Bounds on the addition energy of an open chain of 10 sites in the extended Hubbard model

The 10 sites have one orbital each, and the nine bonds are 1–2–…–10. The Hamiltonian is H = −t Σ hᵢⱼ + U Σ nᵢ↑nᵢ↓ + V Σ (nᵢ − 1)(nⱼ − 1), where hᵢⱼ = Σσ (c†ᵢσ cⱼσ + h.c.) hops along a bond. Here t = 1, U = 3 and V = 0.5 on the bonds, so energies are in units of t.

E(N) is the lowest energy of this finite lattice model with N electrons and any spin. We bound Δ = E(9) + E(7) − 2E(8).

Bounds are rounded outwards (lower ones down, upper ones up). Differences and percentages come from the printed numbers.

The one-electron levels are ±1.9190, ±1.6825, ±1.3097, ±0.8308 and ±0.2846, so eight free electrons close a shell below a gap of 0.5462. Site by site, the frontier orbitals are (0.39, 0.32, −0.12, −0.42, −0.23, 0.23, 0.42, 0.12, −0.32, −0.39) at −0.8308 and (0.42, 0.12, −0.39, −0.23, 0.32, 0.32, −0.23, −0.39, 0.12, 0.42) at −0.2846. The interaction alone is least for occupations such as 1111101010, 1111111010 and 1111111110, with 7, 8 and 9 electrons.

energy | N = 7 | N = 8 | N = 9 | second difference
free electrons | −10.6532 | −11.4840 | −11.7686 | 0.5462
least interaction energy | 0 | 0 | 0 | 0
best determinant found (upper bounds) | −7.647 | −7.559 | −6.990 | 0.481
Lanczos vector (upper bounds) | −8.324 | −8.433 | −7.890 | 0.652

The Lanczos vectors have spins 1/2, 0 and 1/2. To prove Δ > 0, lower bounds on E(7) and E(9) must add up to more than 2×(−8.433) = −16.866. For each N we minimize ⟨H⟩ over moments for which ⟨A†B⟩ is a positive semidefinite matrix and ⟨A†(Σnᵢ − N)⟩ = 0, averaging over the symmetry (1↔10, 2↔9, 3↔8, 4↔7, 5↔6), and verify the dual solution in interval arithmetic. For N = 7 and 9 every multiplet has a member with total Sᶻ = ½, so that is fixed too. Rung 0 draws A and B from 1, cᵢσ, nᵢ, nᵢ↑nᵢ↓, cᵢ↑cᵢ↓ and the spins Sᵢ, and each later rung adds a family, all together with adjoints, spin-rotated images and i ↔ j.

rung | added | most moments | seconds | E(7) ≥ | E(8) ≥ | E(9) ≥ | Δ ≥ | Δ ≤
0 | – | 325 | 0.2 | −11.185 | −11.971 | −12.112 | −6.431 | 7.728
1 | nᵢ↓cᵢ↑ on the 10 sites | 465 | 0.2 | −9.716 | −9.851 | −9.273 | −2.123 | 3.488
2 | c†ᵢσ cⱼσ′ and cᵢσ cⱼσ′ on the 9 bonds | 1129 | 2.7 | −8.776 | −8.984 | −8.473 | −0.383 | 1.754
3 | Sᶻᵢcⱼ↑ + S⁻ᵢcⱼ↓ on the 9 bonds | 1537 | 5.4 | −8.658 | −8.817 | −8.300 | −0.092 | 1.420
4 | nᵢcⱼ↑ on the 9 bonds | 2185 | 12 | −8.541 | −8.708 | −8.214 | 0.111 | 1.202
5 | c†ⱼ↓cᵢ↑cᵢ↓ on the 9 bonds | 3049 | 26 | −8.472 | −8.606 | −8.111 | 0.283 | 0.998
6 | Sᶻᵢcₖ↑ + S⁻ᵢcₖ↓ on the 8 pairs i, k two bonds apart | 4022 | 45 | −8.439 | −8.550 | −8.044 | 0.383 | 0.886

Rung 4 is the first to prove Δ > 0. By the last, eight electrons are favoured over both 7 and 9 for every chemical potential between −8.433 + 8.439 = 0.006 and −8.044 + 8.433 = 0.389. The last brackets on the three energies are 0.115, 0.117 and 0.154 wide, which makes that on Δ 0.503 wide, or 77% of the trial states' |Δ|.

Rung 4 gives these bounds when it is told less about the sector.

rung 4 with | E(7) ≥ | E(8) ≥ | E(9) ≥ | Δ ≥ | Δ ≤
no condition on Sᶻ | −8.608 | −8.708 | −8.285 | −0.027 | 1.202
only ⟨Σnᵢ⟩ = N | −8.608 | −8.708 | −8.285 | −0.027 | 1.202

These are some of the last rung's uncertified moments, with the symmetry-averaged trial states' in brackets.

moment | N = 7 | N = 8 | N = 9
⟨n₁⟩ | 0.590 (0.584) | 0.755 (0.748) | 0.907 (0.907)
⟨n₂⟩ | 0.768 (0.784) | 0.869 (0.887) | 0.942 (0.951)
⟨n₃⟩ | 0.697 (0.689) | 0.737 (0.715) | 0.874 (0.869)
⟨n₄⟩ | 0.726 (0.728) | 0.838 (0.851) | 0.899 (0.903)
⟨n₅⟩ | 0.719 (0.715) | 0.801 (0.799) | 0.879 (0.869)
Σ⟨nᵢ↑nᵢ↓⟩ | 0.598 (0.642) | 0.846 (0.898) | 1.074 (1.138)

Around other electron numbers, rung 4 gives:

N | E(N) ≥ | E(N) ≤ | Δ ≥ | trial Δ | Δ ≤
4 | −5.493 | −5.357 | – | – | –
5 | −6.960 | −6.796 | 0.023 | 0.371 | 0.699
6 | −8.076 | −7.864 | 0.227 | 0.608 | 1.032
7 | −8.541 | −8.324 | −0.136 | 0.351 | 0.785
8 | −8.708 | −8.433 | 0.111 | 0.652 | 1.202
9 | −8.214 | −7.890 | −0.204 | 0.299 | 0.947
10 | −7.276 | −7.048 | 0.668 | 1.316 | 1.772
11 | −5.214 | −4.890 | −0.204 | 0.299 | 0.947
12 | −2.708 | −2.433 | – | – | –